Two protons and four neutrons in the 0g9/2 shell with pairing and a quadrupole force: bounds on the lowest I = 0, T = 1 level

Two protons and four neutrons occupy one j = 9/2 orbit, a finite basis of 20 states, as in the simplest model of ⁸⁶Mo on a ⁸⁰Zr core. In MeV,
H = −2 n₀ − 0.88 n₁ − 0.65 n₂ − 0.35 n₃ − 0.02 n₄ + 0.29 n₅ + 0.48 n₆ + 0.48 n₇ + 0.18 n₈ − 0.55 n₉,
where n_J counts the pairs of angular momentum J = 0, …, 9 (isospin 1 for even J, 0 for odd). The pair energies are those of a quadrupole–quadrupole attraction, rounded, with a further 1 MeV of attraction for J = 0. Bound E, the lowest of the nine levels with total spin I = 0 and isospin T = 1.

Bounds are rounded outwards (lower ones down, upper ones up), and the certificate's collected terms down. Gaps and percentages come from the printed numbers.

⟨H⟩ depends only on the mean n_J ≥ 0, so minimizing it under any conditions that every state obeys bounds E from below. There are 6·5/2 = 15 pairs, so E ≥ 15·(−2) = −30. Written as a sum over pairs, T² fixes Y = n₀ + n₂ + n₄ + n₆ + n₈ at T(T + 1)/2 + 3·6·4/8 = 10. Likewise I² fixes X = 2 n₁ + 6 n₂ + 12 n₃ + 20 n₄ + 30 n₅ + 42 n₆ + 56 n₇ + 72 n₈ + 90 n₉ at I(I + 1) + 6·4·j(j + 1) = 594. These sum rules give −18.39, at n₀ = 8, n₈ = 2 and n₉ = 5.

The square of the rank-k multipole operator (k = 2, …, 9) can't be negative. Recoupled into pairs, it is G_k = 6 + 2 Σ R_k(J) n_J ≥ 0, with R_k(J) = −10(−1)^J{9/2 9/2 J; 9/2 9/2 k} (a 6j symbol). The isovector one (k ≥ 1) is G′_k = 18 + 2 (Σ_(J even) − 3 Σ_(J odd)) R_k(J) n_J ≥ 0. The SO(5) quasi-spin Casimir gives n₀ = [(6 − v)(20 − v)/4 + t(t + 1) − 2]/10 at seniority v and reduced isospin t. State counting allows (v, t) = (0, 0), (4, 2), (4, 0) and (6, 1), with n₀ = 14/5, 6/5, 3/5 and 0, so n₀ ≤ 14/5.

Of these 18 inequalities the minimum violates eight. Each step imposes the violated one that raises the bound most. Only the closest runners-up are named, and bounds come from the unrounded minima.
1. Imposing n₀ ≤ 14/5 gives E ≥ −11.77, at n₀ = 14/5, n₂ = 312/55, n₈ = 84/55 and n₉ = 5. In its place, G₉ (which was −10) would give −12.67, G₅ (which was −11) would give −13.37 and G₃ (which was −9.0) would give −13.49.
2. G₉ = 6 − (92378 n₀ − 75582 n₁ + 50388 n₂ − 27132 n₃ + 11628 n₄ − 3876 n₅ + 969 n₆ − 171 n₇ + 19 n₈ − n₉)/46189 is −5.79 there. Imposing G₉ ≥ 0 gives E ≥ −10.31, at n₀ = 14/5, n₁ ≈ 1.873, n₂ ≈ 3.175, n₈ ≈ 4.025 and n₉ ≈ 3.127. In its place, G′₁ (which was −21) would give −10.64, G₃ (which was −2.1) would give −11.16 and G′₃ (which was −1.9) would give −11.52.
3. G₃ = 6 − (6006 n₀ + 4550 n₁ + 2093 n₂ − 555 n₃ − 2429 n₄ − 2709 n₅ − 1120 n₆ + 1568 n₇ + 2940 n₈ − 1764 n₉)/3003 is −6.75 there. Imposing G₃ ≥ 0 gives E ≥ −9.32, at n₀ = 14/5, n₁ ≈ 1.23, n₂ ≈ 1.45, n₄ ≈ 3.29, n₈ ≈ 2.46 and n₉ ≈ 3.77. In its place, G₅ (which was −0.90) would give −10.02.
4. G′₁ = 18 − (198 n₀ − 570 n₁ + 174 n₂ − 450 n₃ + 118 n₄ − 234 n₅ + 30 n₆ + 78 n₇ − 90 n₈ + 486 n₉)/99 is −3.3 there. Imposing G′₁ ≥ 0 gives E ≥ −8.98, at n₀ = 14/5, n₁ ≈ 1.46, n₂ ≈ 0.849, n₄ ≈ 3.66, n₈ ≈ 2.69 and n₉ ≈ 3.54. In its place, G₅ (which was −0.46) would give −9.21.
5. G₇ = 6 − (43758 n₀ − 5746 n₁ − 21216 n₂ + 11424 n₃ + 11288 n₄ − 19176 n₅ + 12597 n₆ − 4603 n₇ + 927 n₈ − 81 n₉)/21879 is −0.38 there. Imposing G₇ ≥ 0 gives E ≥ −8.91, at n₀ ≈ 2.78, n₁ ≈ 0.872, n₂ ≈ 1.38, n₃ ≈ 0.660, n₄ ≈ 3.02, n₈ ≈ 2.83 and n₉ ≈ 3.47. In its place, G₅ (which was −1.1) would give −8.94.
Now all 18 hold, and n₀ ≤ 14/5 is no longer tight. For a certificate, subtract the conditions with rounded multipliers, collect terms, and give all 15 pairs the lowest coefficient:
H ≥ H − 0.0162 G₉ − 0.457 G₃ − 0.147 G′₁ − 0.214 G₇ − 0.808 (Y − 10) − 0.0116 (X − 594)
≥ 8.2012 − 1.1396 n₀ − 1.1399 n₁ − 1.1406 n₂ − 1.1397 n₃ − 1.1400 n₄ − 1.0067 n₅ − 0.8176 n₆ + 0.1397 n₇ − 1.1404 n₈ − 1.1417 n₉
≥ 8.2012 − 15·1.1417 ≥ −8.93. The unrounded certificate, which isn't printed, proves the stronger −8.91.
Leaving out one group at a time, the linear program falls to −10.64 without the odd-rank G_k and to −9.21 without the G′_k, and can spare seniority or the even-rank G_k.

Trial states in this sector bound E from above. The one of seniority 0, with n_J ≈ 2.80, 0.27, 0.82, 0.64, 1.47, 1.00, 2.13, 1.36, 2.78, 1.73, gives E ≤ −5.10. One of greatest G₂, with n_J ≈ 1.31, 0.71, 2.76, 1.04, 2.42, 0.23, 0.52, 0.03, 3.00, 2.99, gives E ≤ −6.22. The best I = 0, T = 1 vector in 606 determinants (30 ms), with n_J ≈ 2.05, 0.62, 1.94, 0.90, 2.23, 0.42, 0.83, 0.28, 2.94, 2.79, gives E ≤ −6.61. The best vector's excess of 2.32 MeV over −8.93 comes from the certificate's terms (multiplier times value in the unrounded state), led by 0.147·4.99 for G′₁ (32%), 0.214·2.15 for G₇ (20%), 0.457·0.889 for G₃ (18%), 1.2814·0.276 for n₇ (15%) and 0.3241·0.834 for n₆ (12%).

For O of the form a†a†a† (T1) or a†a†a (T2), the three-body terms of O†O + OO† ≥ 0 cancel, which leaves 49 matrix conditions on the n_J, of size ≤ 10. Step 5 violates 16, above all T2 at rank 11/2 and isospin 1/2. That one implies −54 n₀ + 136 n₁ + 82 n₃ − 9 n₄ + 96 n₅ + 5 n₆ + 33 n₇ + 29 n₈ − 48 n₉ ≥ 0, where step 5 has −89, and this cut alone gives −8.16. With all 49, a minimum (uncertified) has n_J ≈ 1.94, 0.71, 2.15, 0.96, 2.75, 0.24, 0.00, 0.00, 3.16, 3.09.
conditions | E ≥ | gap | time
sum rules | −18.39 | 168% | <1 ms
linear program | −8.91 | 33% | 3 ms
+ T1 | −8.91 | 33% | 40 ms
+ T2 | −7.36 | 11% | 80 ms
Gaps to the upper bound are shares of the 7.00 MeV of binding below 0.39, the mean energy of all T = 1 states. So −7.36 ≤ E ≤ −6.61 MeV, with the lower bound from the T2 row, whose own certificate isn't printed.

Nearby spins have these numbers of levels, two lower bounds and upper bound.
I | levels | linear program | + T1, T2 | E ≤
0 | 9 | −8.91 | −7.36 | −6.61
1 | 10 | −7.18 | −6.32 | −3.79
2 | 27 | −8.03 | −7.24 | −5.92
3 | 26 | −7.44 | −6.67 | −3.48
4 | 39 | −7.90 | −7.06 | −5.17
5 | 35 | −7.27 | −6.53 | −3.25
6 | 44 | −7.68 | −6.69 | −4.45
7 | 37 | −7.02 | −6.20 | −3.71
The lowest T = 1 level lies at or below −6.61. Run on all 21 possible spins, listed or not, the linear program leaves I ≤ 9 for it, the least bound among the rest being −6.50 at I = 10. Adding T1 and T2 leaves I = 0, 2, 3, 4 or 6, the least bound among the rest being −6.53 at I = 5.